Ground-state bootstrap of a soft mode with two components

On the whole of ℝ², with ħ = 1, H = ½(p_x² + p_y²) + V and
  V = −(x² + y²) + 0.1(x² + y²)² + 0.1(x² + y²)³ + 3x² − 3xy.
Bound the ground energy E₀ on both sides.

Bounds, including derived ones, are rounded outwards (lower ones down, upper ones up). Widths, growth factors and percentages come from the printed numbers, and keep two significant digits.

Expanded, V = 0.1x⁶ + 0.3x⁴y² + 0.3x²y⁴ + 0.1y⁶ + 0.1x⁴ + 0.2x²y² + 0.1y⁴ + 2x² − 3xy − y². The ground state is invariant under (x, y) → (−x, −y). The partial derivatives of V are
  V_x = 0.6x⁵ + 1.2x³y² + 0.6xy⁴ + 0.4x³ + 0.4xy² + 4x − 3y
  V_y = 0.6x⁴y + 1.2x²y³ + 0.6y⁵ + 0.4x²y + 0.4y³ − 3x − 2y
Stationarity, ⟨[H, O]⟩ = 0, gives
  O = xp_x: ⟨p_x²⟩ = 0.6⟨x⁶⟩ + 1.2⟨x⁴y²⟩ + 0.6⟨x²y⁴⟩ + 0.4⟨x⁴⟩ + 0.4⟨x²y²⟩ + 4⟨x²⟩ − 3⟨xy⟩
  O = yp_y: ⟨p_y²⟩ = 0.6⟨x⁴y²⟩ + 1.2⟨x²y⁴⟩ + 0.6⟨y⁶⟩ + 0.4⟨x²y²⟩ + 0.4⟨y⁴⟩ − 3⟨xy⟩ − 2⟨y²⟩
  O = xp_y − yp_x: −3⟨x²⟩ − 6⟨xy⟩ + 3⟨y²⟩ = 0
So E₀ = ⟨ε⟩, with ε = 0.4x⁶ + 1.2x⁴y² + 1.2x²y⁴ + 0.4y⁶ + 0.3x⁴ + 0.6x²y² + 0.3y⁴ + 4x² − 6xy − 2y².

Every state has ⟨O†O⟩ ≥ 0, and the ground state also has ⟨O†[H, O]⟩ ≥ 0, as O cannot lower its energy. For O = ∂_x + W, with a polynomial W, these are ⟨P⟩ ≥ 0 and ⟨N⟩ ≥ 0, where
  P = xV_x + W² − W_x, N = ½V_xx − 2WV_x + 0.5|∇W|², and likewise in the other variables.

From below:
  O = ∂_x + 1.7x − 0.86y + 0.22x³ + 0.1x²y + 0.46xy² − 0.01y³: P₁ = 0.6484x⁶ + 0.044x⁵y + 1.4124x⁴y² + 0.0876x³y³ + 0.8096x²y⁴ − 0.0092xy⁵ + 0.0001y⁶ + 1.148x⁴ − 0.0384x³y + 1.792x²y² − 0.8252xy³ + 0.0172y⁴ + 6.23x² − 6.124xy + 0.2796y² − 1.7
  O = ∂_y − 0.86x + 0.01y − 0.07x³ + 0.14x²y + 0.29xy² + 0.38y³: P₂ = 0.0049x⁶ − 0.0196x⁵y + 0.579x⁴y² + 0.028x³y³ + 1.3905x²y⁴ + 0.2204xy⁵ + 0.7444y⁶ + 0.1204x⁴ − 0.2422x³y − 0.096x²y² − 0.6478xy³ + 0.4076y⁴ + 0.5996x² − 3.5972xy − 3.1399y² − 0.01
  ε − 0.5P₁ − 0.5P₂ = 0.07335x⁶ − 0.0122x⁵y + 0.2043x⁴y² − 0.0578x³y³ + 0.09995x²y⁴ − 0.1056xy⁵ + 0.02775y⁶ − 0.3342x⁴ + 0.1403x³y − 0.248x²y² + 0.7365xy³ + 0.0876y⁴ + 0.5852x² − 1.1394xy − 0.56985y² + 0.855
This equals 0.22 + Σ vᵀGv, where the positive pivots of G's Gaussian elimination show that it is a sum of squares:
  v = (y², xy, 1), G = [0.1836, 0.16425, −0.334925; 0.16425, 0.232, −0.3397; −0.334925, −0.3397, 0.635], pivots ≈ 0.18, 0.085, 0.0051
  v = (y³, xy², x²y, x³, y, x), G = [0.02775, −0.0528, −0.011, −0.029, −0.048, 0.11; −0.0528, 0.12195, 0.0001, 0.058, 0.094, −0.24; −0.011, 0.0001, 0.0883, −0.0061, 0, 0.003; −0.029, 0.058, −0.0061, 0.07335, 0.06715, −0.1671; −0.048, 0.094, 0, 0.06715, 0.1, −0.23; 0.11, −0.24, 0.003, −0.1671, −0.23, 0.5852], pivots ≈ 0.028, 0.021, 0.064, 0.039, 0.0082, 0.015
Hence E₀ ≥ 0.22.

Give weight 1 to x and y and weight 3 to each momentum. Both conditions, for all O up to a total weight, and stationarity, for products of two such O, form a semidefinite program in the moments. Its least and greatest ⟨H⟩ bound E₀, and its duals are checked exactly. The width between the bounds is relative to the zero-point energy, E₀ − min V ≈ 2.67.

constraints | free moments | lower | upper | width | seconds
⟨V⟩ with position moments only | 15 | −2.0429 | none | — | 0.02
weight 3, without ⟨O†[H, O]⟩ ≥ 0 | 14 | 0.28 | none | — | 0.03
weight 3 (12 operators) | 19 | 0.28 | 1.15 | 0.33 | 0.06
weight 4 (21 operators) | 34 | 0.572 | 0.88 | 0.12 | 0.1
weight 5 (33 operators) | 52 | 0.6227 | 0.75 | 0.048 | 0.4
weight 6 (51 operators) | 70 | 0.6314120 | 0.712 | 0.030 | 1
weight 7 (75 operators) | 97 | 0.63141958 | 0.63141992 | 1.3×10⁻⁷ | 4

Trial states give E₀ ≤ 0.82 (Hartree product) and E₀ ≤ 0.63141963 (44 oscillator states a variable). The bootstrap's upper bound passes the first at weight 5.

With constraints left out at weight 7, each bound's distance from the opposite end of the best interval, [0.63141958, 0.63141963], grows by the factor in brackets:

restriction | lower | upper
no product of two momenta | 0.63141922 (×8.2) | 0.722 (×2.7×10⁵)
⟨O†O⟩ only without momenta | 0.6314107 (×180) | 0.63226 (×2500)
⟨O†[H, O]⟩ ≥ 0 only to weight 6, stationarity kept | 0.63141913 (×10) | 0.63170 (×820)
⟨O†O⟩ only to weight 6 | 0.63141918 (×9.0) | 0.631515 (×280)
no O of weight 7 acts on y | 0.6314152 (×89) | 0.704 (×2.1×10⁵)

The same constraints bound other means. The further columns are uncertified.

mean of | certified at weight 7 | a loose optimum at weight 3, without ⟨O†[H, O]⟩ ≥ 0 | Hartree product state
x² | [0.30852, 0.30853] | 0.37 | 0.32
y² | [0.92487, 0.92488] | 1.33 | 1.06
xy | [0.30817, 0.30818] | 0.48 | 0.34
x⁴ | [0.24368, 0.24369] | 0.31 | 0.26
p_x² | [1.28900, 1.28901] | 1.37 | 1.40

The covariance of x and y is in [0.30817, 0.30818], so they are correlated. The variance of x is at least 0.308, so the dipole sum rule makes its polarizability at least 4 × 0.308² ≥ 0.379. A Gaussian with variances 0.18 and 0.2, centred at (0.39, 0.93), gives E₀ ≤ 0.896, above the best upper bound by 9.9% of the zero-point energy.